A particle in a floor plan of eleven rectangles

· A B ·
C D E F
G H I J
K · · ·

The columns are 3, 1, 4 and 4 wide, and the rows, from the top, 2, 2, 1 and 4 high. Bound the lowest eigenvalue λ of the continuum −∇² in the lettered region, with ψ = 0 on its walls. Is the five-point finite-difference eigenvalue a bound here?

Bounds are rounded outwards (lower ones down, upper ones up). Gaps and percentages come from the printed bounds.

Enlarging the region lowers λ, so the enclosing 12×9 box gives λ ≥ π²(1/144 + 1/81) ≥ 0.1903. Rounding it into a disc of the same area 58 also lowers it (Faber–Krahn), so λ ≥ 2.4048²π/58 ≥ 0.3132. Along a wall-to-wall chord of length ℓ, the kinetic energy is at least π²/ℓ² per unit probability. Summed over the axis-parallel chords through a point, 1/ℓ² is 1/144 + 1/49 = 193/7056 in C and G; 1/144 + 1/25 = 169/3600 in D, E, H and I; 1/25 + 1/25 = 2/25 in A and B; 1/144 + 1/9 = 17/144 in F and J; 1/49 + 1/9 = 58/441 in K. So λ ≥ 193π²/7056 ≥ 0.2699.

The inscribed 5×5 rectangle ABDEHI gives λ ≤ 2π²/25 ≤ 0.7896. A better trial state mixes the normalized ground states of two rectangles, each extended by zero: u₁ on ABDEHI (5×5, level 0.7896) and u₂ on CDEFGHIJ (12×3, level 1.166). Where they overlap, (∫uᵢuⱼ, ∫∇uᵢ·∇uⱼ) is (0.573, 0.266) for u₁u₂. These are rounded to the safe side, and ψ = 5u₁ + 2u₂ has ∫ψ² ≥ 40.46 and ∫|∇ψ|² ≤ 29.724, so λ ≤ 0.7347.

Hersch's method gives each shared edge its own number p, and adds p∫ψ² over that edge to the energy on one side and −p∫ψ² on the other, which changes nothing in total. Each rectangle then separates into intervals with these Robin coefficients at their ends (∞ at walls), and λ is at least the lowest rectangle's level. The table gives each interval's two coefficients and its ground state, with rounded constants and coordinates measured within the rectangle, and adds up the exact levels, each rounded down.

rectangle | x ends: ground state | y ends: ground state | level ≥
A | (∞, −0.66): sin(0.976x) | (−0.7, ∞): sinh(0.570(2−y)) | 0.953 − 0.326 = 0.627
B | (0.66, ∞): sin(0.601(4−x)) | (−0.31, ∞): sin(0.514(2−y)) | 0.360 + 0.264 = 0.624
C | (∞, −0.54): sinh(0.484x) | (0.26, ∞): sin(0.923(2−y)) | −0.235 + 0.851 = 0.616
D | (0.54, −0.3): sin(0.269x + 0.46) | (0.64, 0.7): cos(0.737y − 0.71) | 0.072 + 0.543 = 0.615
E | (0.3, 0.74): sin(0.419(4−x) + 0.52) | (0.82, 0.31): cos(0.664y − 0.89) | 0.175 + 0.440 = 0.615
F | (−0.74, ∞): sinh(0.736(4−x)) | (0.73, ∞): sin(1.08(2−y)) | −0.542 + 1.171 = 0.629
G | (∞, 0.21): sin(0.631x) | (0.69, −0.26): cos(0.468y − 0.98) | 0.397 + 0.218 = 0.615
H | (−0.21, −0.16): cosh(0.618(1−x) − 0.26) | (∞, −0.64): sin(1.00y) | −0.383 + 1.005 = 0.622
I | (0.16, 0.41): cos(0.334x − 0.45) | (∞, −0.82): sin(0.722y) | 0.111 + 0.520 = 0.631
J | (−0.41, ∞): sinh(0.369(4−x)) | (∞, −0.73): sin(0.876y) | −0.137 + 0.767 = 0.630
K | (∞, ∞): sin(πx/3) | (∞, −0.69): sinh(0.684y) | 1.096 − 0.469 = 0.627

Hence λ ≥ 0.615, set by D, E and G. Subdividing tightens this. Each row below uses the optimal p on its grid for the lower bound, and Rayleigh–Ritz with piecewise biquadratic functions for the upper one. Graded parts grow as 1:3:5:… from both ends.

parts per side | numbers p | functions | lower | upper | gap/upper | time
1 | 14 | 29 | 0.619 | 0.669 | 7.5% | 6 ms
2 equal | 72 | 145 | 0.634 | 0.663 | 4.4% | 10 ms
4 equal | 320 | 641 | 0.646 | 0.660 | 2.1% | 40 ms
8 equal | 1344 | 2689 | 0.6528 | 0.6586 | 0.88% | 0.1 s
8 graded | 1344 | 2689 | 0.6552 | 0.6581 | 0.44% | 0.1 s
16 graded | 5504 | 11009 | 0.65713 | 0.65793 | 0.12% | 0.5 s

The certificate's 0.615 closes 88% of the gap between Faber–Krahn's 0.3132 and the upper bound 0.65793.

On a box, the five-point Laplacian always underestimates λ. On this region it gives, in floating point:

spacing | inner points | eigenvalue | verdict
1/2 | 191 | 0.66505 | too high
1/3 | 460 | 0.66294 | too high
1/4 | 845 | 0.66166 | too high
1/6 | 1963 | 0.66030 | too high
1/8 | 3545 | 0.65962 | too high
1/12 | 8101 | 0.65895 | too high
1/16 | 14513 | 0.65864 | too high

So it is not a lower bound here.